Heisenberg triangular-lattice fragment of five spins with a staggered mode

With Pauli matrices X, Y, Z, and no cut-off on the quanta, whose energy is the unit,
H = h + a†a + gV(a + a†), g = 0.3,
h = 0.25(Z₁ + Z₂ + Z₃ + Z₄ + Z₅) + X₁X₂ + Y₁Y₂ + Z₁Z₂ + X₂X₃ + Y₂Y₃ + Z₂Z₃ + X₂X₅ + Y₂Y₅ + Z₂Z₅ + X₃X₄ + Y₃Y₄ + Z₃Z₄ + X₃X₅ + Y₃Y₅ + Z₃Z₅,
V = Z₁ − Z₂ + Z₃ − Z₄ + Z₅.
Enclose the lowest energy E.

Bounds are rounded outwards (lower ones down, upper ones up). Gaps come from the printed numbers.

h has the lowest level −7.722. With |A|² = A†A, dropping |a + gV|² leaves h − 0.09V² ≥ −8.677, where
V² = 5 − 2(Z₁Z₂ − Z₁Z₃ + Z₁Z₄ − Z₁Z₅ + Z₂Z₃ − Z₂Z₄ + Z₂Z₅ + Z₃Z₄ − Z₃Z₅ + Z₄Z₅).
The bound ignores the commutators
C = [h, V] = 4i(X₁Y₂ − Y₁X₂ − X₂Y₃ + Y₂X₃ − X₂Y₅ + Y₂X₅ + X₃Y₄ − Y₃X₄),
D = [V, C] = −16(X₁X₂ + Y₁Y₂ + X₂X₃ + Y₂Y₃ + X₂X₅ + Y₂Y₅ + X₃X₄ + Y₃Y₄),
C†C = 128 − 32(Z₁Z₂ − X₁X₃ − Y₁Y₃ − X₁X₅ − Y₁Y₅ + Z₂Z₃ − X₂X₄ − Y₂Y₄ + Z₂Z₅ + Z₃Z₄ − X₃X₅ − Y₃Y₅) + 32(X₁Y₂X₃Y₄ − X₁Y₂Y₃X₄ − Y₁X₂X₃Y₄ + Y₁X₂Y₃X₄ − X₂X₃Y₄Y₅ + X₂Y₃X₄Y₅ + Y₂X₃Y₄X₅ − Y₂Y₃X₄X₅).

Eigenstates have ⟨[H, Va]⟩ = ⟨(C − V)a − gV²⟩ = 0. Adding cg times this and its adjoint turns the square into |a + g(1 − c)V − gcC|², and leaves h − g²[(1 + c²)V² − c(1 − c)D + c²C†C]. Its lowest level, a lower bound on E for any c, is at least −8.425 at c = 0.05, −8.292 at 0.1, −8.284 at 0.15, −8.420 at 0.2 and −8.745 at 0.25 (near the best of eleven values tried, 20 ms in all). For c = 0.15 the operator is
h − 0.092025V² + 0.011475D − 0.002025C†C = −0.719325 + 0.25(Z₁ + Z₂ + Z₃ + Z₄ + Z₅) + 0.8164(X₁X₂ + Y₁Y₂ + X₂X₃ + Y₂Y₃ + X₂X₅ + Y₂Y₅ + X₃X₄ + Y₃Y₄) + 1.24885(Z₁Z₂ + Z₂Z₃ + Z₂Z₅ + Z₃Z₄) − 0.0648(X₁X₃ + Y₁Y₃ + X₁X₅ + Y₁Y₅ + X₂X₄ + Y₂Y₄) − 0.18405(Z₁Z₃ − Z₁Z₄ + Z₁Z₅ + Z₂Z₄ − Z₄Z₅) + 0.9352(X₃X₅ + Y₃Y₅) + 0.81595Z₃Z₅ − 0.0648(X₁Y₂X₃Y₄ − X₁Y₂Y₃X₄ − Y₁X₂X₃Y₄ + Y₁X₂Y₃X₄ − X₂X₃Y₄Y₅ + X₂Y₃X₄Y₅ + Y₂X₃Y₄X₅ − Y₂Y₃X₄X₅).

The adiabatic bound works with the coordinate q = (a + a†)/2 instead. The zero-point energy of an oscillator of frequency κ gives a†a ≥ (1 − κ²)q² − (1 − κ)/2, and what is left can be minimized at each q. The lowest level of h + 0.6qV is concave in q, so it lies above its chords, and its slope is at most 3 in size. At q = −1.75, −1.5, …, 1.75 it is at least −10.041, −9.468, −8.931, −8.44, −8.008, −7.705, −7.665, −7.723, −7.886, −8.151, −8.508, −8.94, −9.431, −9.968, −10.541. With κ = 0.25 the worst piece is −7.212 − 1.728q + 0.9375q² − 0.375, at q ≈ 0.922, so E ≥ −8.384. A finer and wider grid gives −8.378 at κ = 0.25, and a coherent state at q = 0.875 gives E ≤ −7.949.

Ritz gives −7.934 with 1 quantum, −8.023 with 2, −8.0852 with 4 and −8.094660 with 8. From below, E ≥ x if every 32×32 pivot Fₙ = h + n − x − (n + 1)g²VFₙ₊₁⁻¹V is positive, where a completed square shows Fₙ ≥ n/2 for large n. With that and Ritz at 22 quanta, E is in [−8.0946904, −8.0946903] (80 ms). Relative to the shift from h's level (≈ 0.373) the gaps are 156% (square), 51% (commutator) and 76% (adiabatic).

uncertified means | h | V² | D | C†C
lowest level at c = 0 | −7.54 | 12.63 | 69.30 | 176.50
at c = 0.15 | −7.42 | 13.64 | 67.27 | 187.12
Ritz state, with ⟨a†a⟩ ≈ 0.57 | −7.28 | 13.45 | 65.87 | 205.21

As g varies, with the lower bounds on the left:
g | square | commutator (c) | adiabatic (κ) | E | coherent state
0.075 | −7.773 | −7.747 (0.15) | −7.793 (0.92) | [−7.736, −7.735] | −7.725
0.15 | −7.930 | −7.826 (0.15) | −7.901 (0.75) | [−7.781, −7.780] | −7.737
0.225 | −8.217 | −7.981 (0.15) | −8.066 (0.55) | [−7.875, −7.874] | −7.774
0.3 | −8.677 | −8.284 (0.15) | −8.378 (0.25) | [−8.095, −8.094] | −7.949
0.45 | −10.417 | −9.912 (0.1) | −10.202 (0.05) | [−9.761, −9.760] | −9.715
0.6 | −13.628 | −13.221 (0.05) | −13.644 (0.05) | [−13.166, −13.165] | −13.147